A ground-state bootstrap for a spin-½ chain with XXZ and X terms

Each site n ∈ ℤ has a spin ½, with Pauli matrices Xₙ, Yₙ, Zₙ, and

H = Σₙ [XₙXₙ₊₁Zₙ₊₂ − 2 Xₙ].

Without a trial state, bound ⟨Xₙ⟩ and the energy per site, e, in every translation-invariant ground state.

Bounds are rounded outwards (lower ones down, upper ones up). Widths and percentages come from the printed bounds.

A ground state is stationary and no local operator A can lower its energy, so ⟨[H, A]⟩ = 0 and ⟨A†[H, A]⟩ ≥ 0. Here

[H, Xₙ] = 2i(Xₙ₋₂Xₙ₋₁Yₙ),
[H, Yₙ] = 2i(−2Zₙ − Xₙ₋₂Xₙ₋₁Xₙ + Xₙ₋₁ZₙZₙ₊₁ + ZₙXₙ₊₁Zₙ₊₂),
[H, Zₙ] = 2i(2Yₙ − Xₙ₋₁YₙZₙ₊₁ − YₙXₙ₊₁Zₙ₊₂).

A semidefinite program over locally translation-invariant density matrices on four spins gives only ⟨Xₙ⟩ ≥ −1. Each line adds one equation, or the real part of one inequality, rescaled and with its strings translated to the origin. It was picked for its gain and brevity, from up to 12 violated ones tried at that step. Its value at the previous optimum and the program's new bound follow. Any last steps that gained almost nothing are left out.
- A = Z₁Y₂ + iZ₁Z₂: ⟨8X₁ − 4X₁X₂ + 2X₁Z₂ − 3X₁X₂Z₃⟩ ≥ 4 (was −12.00), and now ⟨Xₙ⟩ ≥ −0.050.
- A = Z₁ − 2iY₁X₂ + 2Z₁X₂: ⟨5X₁ + 2Z₁ + 4X₁X₂ + 4X₁Z₂ − 2X₁Z₃ − 7X₁X₂Z₃⟩ ≥ 8 (was −0.01), and now ⟨Xₙ⟩ ≥ 0.527.
- A = Y₁X₂ + iZ₁X₂: ⟨4X₁ + 2X₁Z₂ − 3X₁X₂Z₃⟩ ≥ 4 (was 3.49), and now ⟨Xₙ⟩ ≥ 0.719.
- A = Y₁: ⟨2Z₁ + X₁X₂X₃ − X₁Z₂Z₃ − Z₁X₂Z₃⟩ = 0 (was −0.14), and now ⟨Xₙ⟩ ≥ 0.722.

Starting afresh from ⟨Xₙ⟩ ≤ 1:
- A = Y₁X₂: ⟨2Z₁X₂ − Z₁Z₃ + X₁X₂X₃X₄⟩ = 0 (was 1.00), and now ⟨Xₙ⟩ ≤ 0.943.

Starting afresh from e ≤ 2.216:
- A = Y₁Z₂ + 2Z₁Y₂ + 2iZ₁Z₂: ⟨52X₁ − 24X₁X₂ + 8X₁Z₂ + 4X₁Z₃ − 15X₁X₂Z₃ − 4X₁X₃Z₄ + 4X₁X₂X₃Z₄⟩ ≥ 24 (was −80.64), and now e ≤ 0.001.
- A = 2Y₁ + 2iZ₁ + iZ₁X₂: ⟨10X₁ + 4Z₁ + 8X₁X₂ + 8X₁Z₂ + 4X₁Z₃ − 21X₁X₂Z₃⟩ ≥ 16 (was −8.00), and now e ≤ −1.368.
- A = Y₁X₂ + iZ₁X₂: ⟨4X₁ + 2X₁Z₂ − 3X₁X₂Z₃⟩ ≥ 4 (was 3.11), and now e ≤ −1.999.

The state may be averaged over complex conjugation and over the Pauli strings that commute with H, which settles many equations. With the remaining ones that fit the window (for single strings A within it), and the inequalities of all A on k adjacent spins, the bounds are as follows. Widths are those of e, relative to the estimate |e| ≈ 2.20102 from the trial state below.

spins | k | equations | ⟨Xₙ⟩ | e | width / |e| | time
3 | 1 | 1 | −0.487 to 0.947 | −2.237 to 0.142 | 108% | 0.04 s
4 | 2 | 8 | 0.866 to 0.938 | −2.216 to −2.138 | 3.5% | 0.1 s
5 | 3 | 36 | 0.9282 to 0.9334 | −2.2012 to −2.187 | 0.65% | 2 s
6 | 3 | 153 | 0.93110 to 0.93201 | −2.2012 to −2.1991 | 0.095% | 36 s

A matrix-product state of bond dimension 16 has ⟨Xₙ⟩ = 0.9317 and proves e ≤ −2.20102. On five spins:

conditions | ⟨Xₙ⟩
equations only | −0.934 to 0.9334
equations, k = 1 | 0.882 to 0.9334
equations, k = 2 | 0.917 to 0.9334
equations, k = 3 | 0.9282 to 0.9334
e ≤ −2.20102 only | 0.919 to 0.940
equations, k = 3, e ≤ −2.20102 | 0.93124 to 0.93182

The interval from commutators, of width 0.0052, is 4.0 times narrower than the one from the trial energy, of width 0.021. On five spins positivity alone gives e ≥ −2.2023, and commutators raise that to −2.2012, closing about 86% of its gap to −2.20102. Without a trial state, the best bounds are 0.93110 ≤ ⟨Xₙ⟩ ≤ 0.93201 and −2.2012 ≤ e ≤ −2.1991. They come from the first table's row for six spins. The programs' certificates are not printed.